Quantum Max Cut on a 4-regular graph with 13 vertices and 26 edges, with weights

On 13 qubits, hᵢⱼ = (1 − SWAPᵢⱼ)/2 projects on a singlet. Bound the top eigenvalue λ of Σ w hᵢⱼ over the 26 edges:
w = 3 on 1–4, 1–12, 2–3, 2–11, 3–5, 4–6, 5–7, 6–8, 7–9, 8–10, 9–13, 10–11, 12–13
w = 1 on 1–2, 1–3, 2–12, 3–4, 4–5, 5–6, 6–7, 7–8, 8–9, 9–10, 10–13, 11–12, 11–13

Bounds are rounded outwards (lower ones down, upper ones up). Percentages come from the printed bounds, and the share of λ that the matching achieves is rounded down.

Any state's score bounds λ from below. A maximum cut, {1,3,6,7,10,11,13} | {2,4,5,8,9,12}, misses 1–3, 2–12, 4–5, 6–7, 8–9, 10–11, 10–13, 11–13, and scores 42/2 as a product state. Singlets on the matching 1–12, 2–11, 4–6, 5–7, 8–10, 9–13 leave 1/4 on the other edges, and score 18 + 34/4 = 26.5.

From above, a star of d edges has Σh ≤ (d+1)/2, so the positive parts of 2⟨h⟩ − 1 form a fractional matching. Its dual, yᵢ + yⱼ ≥ w with y = 3/2 on every vertex, gives λ ≤ (52 + 19.5)/2 = 35.75.

Squares of Hermitian operators are nonnegative, and expand by h² = h and {hᵢⱼ, hᵢₖ} = (hᵢⱼ + hᵢₖ − hⱼₖ)/2. Images are under the 26 symmetries generated by (2 3)(4 12)(5 11)(6 13)(7 10)(8 9) and (1 2 12 11 13 10 9 8 7 6 5 4 3).
  (5 − (h₁,₂ + h₁,₃) − 3(h₁,₄ + h₁,₁₂))² = 25 − 5.5(h₁,₂ + h₁,₃) − 13.5(h₁,₄ + h₁,₁₂) − 0.5h₂,₃ − 1.5(h₂,₄ + h₂,₁₂ + h₃,₄ + h₃,₁₂) − 4.5h₄,₁₂, weight 1, 13 images
  (8 − (h₁,₂ + h₁,₃) − 5(h₁,₄ + h₁,₁₂))² = 64 − 9.5(h₁,₂ + h₁,₃) − 37.5(h₁,₄ + h₁,₁₂) − 0.5h₂,₃ − 2.5(h₂,₄ + h₂,₁₂ + h₃,₄ + h₃,₁₂) − 12.5h₄,₁₂, weight 3, 13 images
The weighted sum is ≥ 0, with constant 13×25 + 13×3×64 = 2821. Dropping non-edges, each coefficient of −h should reach 85w:
  13 edges like 1–2: 2×5.5 + 2×1.5 + 2×3×9.5 + 2×3×2.5 = 86
  13 edges like 1–4: 2×13.5 + 0.5 + 2×3×37.5 + 3×0.5 = 254, short by 1 each
Since h ≤ 1, λ ≤ (2821 + 13)/85 < 33.3412.

Diagonalization certifies 29.8070 ≤ λ ≤ 29.8071. Measured from the lower end, the stars are 20% off and these squares 12%. At level k of a hierarchy, a semidefinite program finds the best sum of squares of degree-k polynomials in Paulis or swaps:
  Pauli level 1 (6 moments): λ ≤ 40.2249, 35% off
  swap level 1 (111 moments): λ ≤ 31.2303, 4.8% off
  Pauli level 2 (111 moments, 0.1 s): λ ≤ 30.3813, 1.9% off

Uncertified ⟨h⟩ at swap level 1 (in brackets, one of several top eigenstates, symmetrized), for one edge of each symmetry class: 0.30 (0.25) on 1–2, 0.70 (0.68) on 1–4. The relaxation puts 24.318 on the 78 pairs within {1…13}, where a total spin ≥ 1/2 allows (13 − 1)(13 + 3)/8 = 24. That constraint alone gives 31.0786, closing 11% of the gap.

Total spin 13/2 scores 0. For each lower total spin S, the top eigenvalue, and its bound from swap level 1 with ⟨hS²⟩ = S(S+1)⟨h⟩ imposed:
  S = 11/2, irrep [12,1], dimension 13 − 1 = 12: 6.792; bound 7.643
  S = 9/2, irrep [11,2], dimension 78 − 13 = 65: 13.344; bound 14.985
  S = 7/2, irrep [10,3], dimension 286 − 78 = 208: 19.239; bound 21.225
  S = 5/2, irrep [9,4], dimension 715 − 286 = 429: 24.054; bound 26.105
  S = 3/2, irrep [8,5], dimension 1287 − 715 = 572: 27.915; bound 29.424
  S = 1/2, irrep [7,6], dimension 1716 − 1287 = 429: 29.807; bound 31.043
Only S = 1/2 has a bound reaching λ.

By the printed squares alone, the matching achieves 26.5/33.3412 ≥ 79.4% of λ.